Ising trimerized chain, with J₁, J₂, J₃ and h

Each cell of an infinite trimerized chain has spins a, b and c, each ±1. A prime marks a spin of the previous cell. The energy is the sum over cells of w = J₁(ab + bc) + J₂ac′ + J₃ac − h(a + b + c). Bound the least energy per cell, E₀, over all sequences, for (J₁, J₂, J₃, h) = (1, 4, −1, 2), (−1, 4, −3, 1) and (3, 3, 1, 5).

A sequence is a walk v → v′ on 8 states, the last cell, and w(x) is the cost of appending x. For any function u, u(v′) − u(v) telescopes, so E₀ ≥ min [w + u(v′) − u(v)] over all steps. Any cycle's mean cost is an upper bound, and the best u reaches the minimum mean cycle.

For (1, 4, −1, 2), no step is cheaper than appending +++ to ++−, so E₀ ≥ 2 − 4 − 1 − 6 = −9. Howard's policy iteration chooses one step p from each state, at first the cheapest. It keeps the best cycle, reroutes the states that miss it, and solves u(v) = w − (cycle mean) + u(v′) along p. The next round takes the steps of least w + u(v′). The table gives each round's p, after rerouting, and its u.

v | w(+++) | w(++−) | w(+−+) | w(+−−) | w(−++) | w(−+−) | w(−−+) | w(−−−) | p₁ | u₁ | p₂ | u₂
+++ | −1 | 3 | −1 | 7 | −5 | −5 | −1 | 3 | −++ | 0 | −+− | 0
++− | −9 | −5 | −9 | −1 | 3 | 3 | 7 | 11 | +++ | −4 | +++ | −2
+−+ | −1 | 3 | −1 | 7 | −5 | −5 | −1 | 3 | −++ | 0 | −+− | 0
+−− | −9 | −5 | −9 | −1 | 3 | 3 | 7 | 11 | +++ | −4 | +++ | −2
−++ | −1 | 3 | −1 | 7 | −5 | −5 | −1 | 3 | −++ | 0 | −+− | 0
−+− | −9 | −5 | −9 | −1 | 3 | 3 | 7 | 11 | +++ | −4 | +++ | −2
−−+ | −1 | 3 | −1 | 7 | −5 | −5 | −1 | 3 | −++ | 0 | −+− | 0
−−− | −9 | −5 | −9 | −1 | 3 | 3 | 7 | 11 | +++ | −4 | +++ | −2

Gaps are relative to the full range of the energy per cell, from the minimum to the maximum mean cycle, 18.
Round 1: repeating (−++) gives E₀ ≤ −5. A worst step, +++ → −+−, gives E₀ ≥ −5 − 4 = −9, a gap of 22%.
Round 2: repeating (−+− +++) gives E₀ ≤ −7. Take u = u₂. Then no excess Δ = w + u(v′) − u(v) + 7 is negative:

v | u | Δ(+++) | Δ(++−) | Δ(+−+) | Δ(+−−) | Δ(−++) | Δ(−+−) | Δ(−−+) | Δ(−−−)
+++ | 0 | 6 | 8 | 6 | 12 | 2 | 0 | 6 | 8
++− | −2 | 0 | 2 | 0 | 6 | 12 | 10 | 16 | 18
+−+ | 0 | 6 | 8 | 6 | 12 | 2 | 0 | 6 | 8
+−− | −2 | 0 | 2 | 0 | 6 | 12 | 10 | 16 | 18
−++ | 0 | 6 | 8 | 6 | 12 | 2 | 0 | 6 | 8
−+− | −2 | 0 | 2 | 0 | 6 | 12 | 10 | 16 | 18
−−+ | 0 | 6 | 8 | 6 | 12 | 2 | 0 | 6 | 8
−−− | −2 | 0 | 2 | 0 | 6 | 12 | 10 | 16 | 18

Δ vanishes along −+− → +++ → −+−, which repeats (+++ −+−), so E₀ = J₃ − J₂ − h = −7. Other cycles, such as (+−+ −+−), have no excess either. In all, 4 steps on 3 states lie on such cycles. The largest eigenvalue of their adjacency matrix is the root 1.4142 of x² − 2, whose logarithm, 0.347, is the residual entropy per cell. Now vary h ≥ 0 alone. As E₀ is concave, certificates at the crossings and limits (not shown) prove the whole table.

a ground state | E₀ | range
(+−+ −+−) | −7 | 0 ≤ h ≤ 2
(+++ −+−) | −5 − h | 2 ≤ h ≤ 5
(+++) | 5 − 3h | h ≥ 5

For (−1, 4, −3, 1), no step is cheaper than appending +++ to ++−, so E₀ ≥ −2 − 4 − 3 − 3 = −12.

v | w(+++) | w(++−) | w(+−+) | w(+−−) | w(−++) | w(−+−) | w(−−+) | w(−−−) | p₁ | u₁
+++ | −4 | 6 | 2 | 8 | −2 | −4 | 0 | −6 | −−− | 0
++− | −12 | −2 | −6 | 0 | 6 | 4 | 8 | 2 | +++ | −3
+−+ | −4 | 6 | 2 | 8 | −2 | −4 | 0 | −6 | −−− | 0
+−− | −12 | −2 | −6 | 0 | 6 | 4 | 8 | 2 | +++ | −3
−++ | −4 | 6 | 2 | 8 | −2 | −4 | 0 | −6 | −−− | 0
−+− | −12 | −2 | −6 | 0 | 6 | 4 | 8 | 2 | +++ | −3
−−+ | −4 | 6 | 2 | 8 | −2 | −4 | 0 | −6 | −−− | 0
−−− | −12 | −2 | −6 | 0 | 6 | 4 | 8 | 2 | +++ | −3

Round 1: repeating (−−− +++) gives E₀ ≤ −9. Take u = u₁. Then no excess Δ = w + u(v′) − u(v) + 9 is negative:

v | u | Δ(+++) | Δ(++−) | Δ(+−+) | Δ(+−−) | Δ(−++) | Δ(−+−) | Δ(−−+) | Δ(−−−)
+++ | 0 | 5 | 12 | 11 | 14 | 7 | 2 | 9 | 0
++− | −3 | 0 | 7 | 6 | 9 | 18 | 13 | 20 | 11
+−+ | 0 | 5 | 12 | 11 | 14 | 7 | 2 | 9 | 0
+−− | −3 | 0 | 7 | 6 | 9 | 18 | 13 | 20 | 11
−++ | 0 | 5 | 12 | 11 | 14 | 7 | 2 | 9 | 0
−+− | −3 | 0 | 7 | 6 | 9 | 18 | 13 | 20 | 11
−−+ | 0 | 5 | 12 | 11 | 14 | 7 | 2 | 9 | 0
−−− | −3 | 0 | 7 | 6 | 9 | 18 | 13 | 20 | 11

Δ vanishes along −−− → +++ → −−−, which repeats (+++ −−−), so E₀ = 2J₁ − J₂ + J₃ = −9. No other cycle ties. A cheapest fault, …(+++ −−−) +++ −+− +++ −−− (+++ −−−)…, pays 2 on +++ → −+−. Now vary h ≥ 0 alone.

a ground state | E₀ | range
(+++ −−−) | −9 | 0 ≤ h ≤ 2
(+++ −+−) | −7 − h | 2 ≤ h ≤ 3
(+++) | −1 − 3h | h ≥ 3

For (3, 3, 1, 5), no step is cheaper than appending +−+ to ++−, so E₀ ≥ −6 − 3 + 1 − 5 = −13.

v | w(+++) | w(++−) | w(+−+) | w(+−−) | w(−++) | w(−+−) | w(−−+) | w(−−−) | p₁ | u₁
+++ | −5 | −3 | −7 | 7 | −9 | −3 | 1 | 19 | −++ | 0
++− | −11 | −9 | −13 | 1 | −3 | 3 | 7 | 25 | +−+ | −4
+−+ | −5 | −3 | −7 | 7 | −9 | −3 | 1 | 19 | −++ | 0
+−− | −11 | −9 | −13 | 1 | −3 | 3 | 7 | 25 | +−+ | −4
−++ | −5 | −3 | −7 | 7 | −9 | −3 | 1 | 19 | −++ | 0
−+− | −11 | −9 | −13 | 1 | −3 | 3 | 7 | 25 | +−+ | −4
−−+ | −5 | −3 | −7 | 7 | −9 | −3 | 1 | 19 | −++ | 0
−−− | −11 | −9 | −13 | 1 | −3 | 3 | 7 | 25 | +−+ | −4

Round 1: repeating (−++) gives E₀ ≤ −9. Take u = u₁. Then no excess Δ = w + u(v′) − u(v) + 9 is negative:

v | u | Δ(+++) | Δ(++−) | Δ(+−+) | Δ(+−−) | Δ(−++) | Δ(−+−) | Δ(−−+) | Δ(−−−)
+++ | 0 | 4 | 2 | 2 | 12 | 0 | 2 | 10 | 24
++− | −4 | 2 | 0 | 0 | 10 | 10 | 12 | 20 | 34
+−+ | 0 | 4 | 2 | 2 | 12 | 0 | 2 | 10 | 24
+−− | −4 | 2 | 0 | 0 | 10 | 10 | 12 | 20 | 34
−++ | 0 | 4 | 2 | 2 | 12 | 0 | 2 | 10 | 24
−+− | −4 | 2 | 0 | 0 | 10 | 10 | 12 | 20 | 34
−−+ | 0 | 4 | 2 | 2 | 12 | 0 | 2 | 10 | 24
−−− | −4 | 2 | 0 | 0 | 10 | 10 | 12 | 20 | 34

Δ vanishes along ++− → ++−, which repeats (++−), so E₀ = −J₂ − J₃ − h = −9. The only other such cycle, (−++), shares no state with it, so there is no residual entropy. Now vary h ≥ 0 alone.

a ground state | E₀ | range
(+−+ −+−) | −8 | 0 ≤ h ≤ 4
(++−) | −4 − h | 4 ≤ h ≤ 7
(+++) | 10 − 3h | h ≥ 7